One proton and six neutrons in the 0f7/2 shell with a delta force: bounds on the lowest I = 7/2, T = 5/2 level

One proton and six neutrons occupy one j = 7/2 orbit, a finite basis of 16 states, as in the simplest model of ⁴⁷Sc on a ⁴⁰Ca core. In MeV,
H = −2 n₀ − 1.05 n₁ − 0.48 n₂ − 0.49 n₃ − 0.23 n₄ − 0.47 n₅ − 0.12 n₆ − 0.82 n₇,
where n_J counts the pairs of angular momentum J = 0, …, 7 (isospin 1 for even J, 0 for odd). The pair energies are those of an attractive contact force, scaled and rounded. Bound E, the lowest of the three levels with total spin I = 7/2 and isospin T = 5/2.

Bounds are rounded outwards (lower ones down, upper ones up), and the certificate's collected terms down. Gaps and percentages come from the printed numbers.

⟨H⟩ depends only on the mean n_J ≥ 0, so minimizing it under any conditions that every state obeys bounds E from below. There are 7·6/2 = 21 pairs, so E ≥ 21·(−2) = −42. Written as a sum over pairs, T² fixes Y = n₀ + n₂ + n₄ + n₆ at T(T + 1)/2 + 3·7·5/8 = 35/2. Likewise I² fixes X = 2 n₁ + 6 n₂ + 12 n₃ + 20 n₄ + 30 n₅ + 42 n₆ + 56 n₇ at I(I + 1) + 7·5·j(j + 1) = 63/4 + 2205/4 = 567. These sum rules give −21.27, at n₀ = 26/3, n₆ = 53/6 and n₇ = 7/2.

The square of the rank-k multipole operator (k = 2, …, 7) can't be negative. Recoupled into pairs, it is G_k = 7 + 2 Σ R_k(J) n_J ≥ 0, with R_k(J) = −8(−1)^J{7/2 7/2 J; 7/2 7/2 k} (a 6j symbol). The isovector one (k ≥ 1) is G′_k = 21 + 2 (Σ_(J even) − 3 Σ_(J odd)) R_k(J) n_J ≥ 0. The SO(5) quasi-spin Casimir gives n₀ = [(7 − v)(15 − v)/4 + t(t + 1) − 35/4]/8 at seniority v and reduced isospin t. State counting allows (v, t) = (1, 1/2) and (3, 1/2), with n₀ = 13/8 and 1/2, so 1/2 ≤ n₀ ≤ 13/8.

Of these 15 inequalities the minimum violates six. Each step imposes the violated one that raises the bound most. Only the closest runners-up are named, and bounds come from the unrounded minima.
1. Imposing n₀ ≤ 13/8 gives E ≥ −10.99, at n₀ = 13/8, n₂ ≈ 8.22, n₆ ≈ 7.66 and n₇ = 7/2. In its place, G₃ (which was −18) would give −14.76, G₅ (which was −12) would give −15.72 and G₇ (which was −10) would give −15.76.
2. G₇ = 7 − (12870 n₀ − 10010 n₁ + 6006 n₂ − 2730 n₃ + 910 n₄ − 210 n₅ + 30 n₆ − 2 n₇)/6435 is −4.0 there. Imposing G₇ ≥ 0 gives E ≥ −10.57, at n₀ = 13/8, n₁ ≈ 1.34, n₂ ≈ 6.20, n₆ ≈ 9.67 and n₇ ≈ 2.16. In its place, G₃ (which was −3.4) would give −10.70 and G′₁ (which was −6.8) would give −10.83.
3. G₃ = 7 − (462 n₀ + 286 n₁ + 22 n₂ − 186 n₃ − 202 n₄ + 6 n₅ + 238 n₆ − 98 n₇)/231 is −7.55 there. Imposing G₃ ≥ 0 gives E ≥ −10.30, at n₀ = 13/8, n₁ ≈ 0.72135, n₂ ≈ 4.5435, n₄ ≈ 4.2377, n₆ = 227/32 and n₇ ≈ 2.7786.
Now all 15 hold. For a certificate, subtract the conditions with rounded multipliers, collect terms, and give all 21 pairs the lowest coefficient:
H ≥ H − 1.255 (13/8 − n₀) − 0.1429 G₇ − 0.03633 G₃ − 0.8551 (Y − 35/2) − 0.007257 (X − 567)
≥ 15.7849 − 1.2417 n₀ − 1.2419 n₁ − 1.2419 n₂ − 0.6670 n₃ − 1.2419 n₄ − 0.6915 n₅ − 1.2418 n₆ − 1.2419 n₇
≥ 15.7849 − 21·1.2419 ≥ −10.30.
Leaving out one group at a time, the linear program falls to −10.94 without seniority and to −10.83 without the odd-rank G_k, and can spare the G′_k or the even-rank G_k.

Trial states in this sector bound E from above. The one of seniority 1, with n_J ≈ 1.63, 0.29, 2.94, 0.68, 5.29, 1.07, 7.64, 1.46, gives E ≤ −9.13. One of greatest G₂, with n_J ≈ 1.29, 0.39, 3.53, 0.83, 5.08, 0.53, 7.60, 1.75, gives E ≤ −8.84. The best I = 7/2, T = 5/2 vector in 16 determinants (8 ms), with n_J ≈ 1.59, 0.36, 3.04, 0.62, 5.28, 0.93, 7.58, 1.58, gives E ≤ −9.19. The best vector's excess of 1.11 MeV over −10.30 comes from the certificate's terms (multiplier times value in the unrounded state), led by 0.5504·0.934 for n₅ (46%), 0.5749·0.624 for n₃ (32%), 0.1429·1.05 for G₇ (14%), 1.255·0.0315 for (13/8 − n₀) (4%) and 0.03633·1.03 for G₃ (3%). The other 1% is rounding and smaller terms.

For O of the form a†a†a† (T1) or a†a†a (T2), the three-body terms of O†O + OO† ≥ 0 cancel, which leaves 37 matrix conditions on the n_J, of size ≤ 8. Step 3 violates 14, above all T2 at rank 9/2 and isospin 1/2. That one implies −49 n₀ + 132 n₁ − 34 n₂ + 157 n₃ − n₄ + 62 n₅ + 25 n₆ − 60 n₇ ≥ 0, where step 3 has −132, and this cut alone gives −10.05. With all 37, a minimum (uncertified) has n_J ≈ 1.63, 0.69, 3.48, 0.28, 5.02, 0.39, 7.38, 2.13.
conditions | E ≥ | gap | time
sum rules | −21.27 | 660% | <1 ms
linear program | −10.30 | 61% | 1 ms
+ T1 | −10.00 | 44% | 20 ms
+ T2 | −9.77 | 32% | 50 ms
Gaps to the upper bound are shares of the 1.83 MeV of binding below −7.36, the mean energy of all T = 5/2 states. So −9.77 ≤ E ≤ −9.19 MeV, with the lower bound from the T2 row, whose own certificate isn't printed.

For 7 nucleons and I = 7/2, each isospin has its own value of Y, and so its own two lower bounds and upper bound:
T | levels | linear program | + T1, T2 | E ≤
1/2 | 20 | −14.51 | −13.56 | −12.89
3/2 | 13 | −13.07 | −12.15 | −11.50
5/2 | 3 | −10.30 | −9.77 | −9.19
7/2 | 1 | −6.11 | −6.07 | −6.02
This proves that T = 1/2 lies lowest, by at least 0.74 MeV.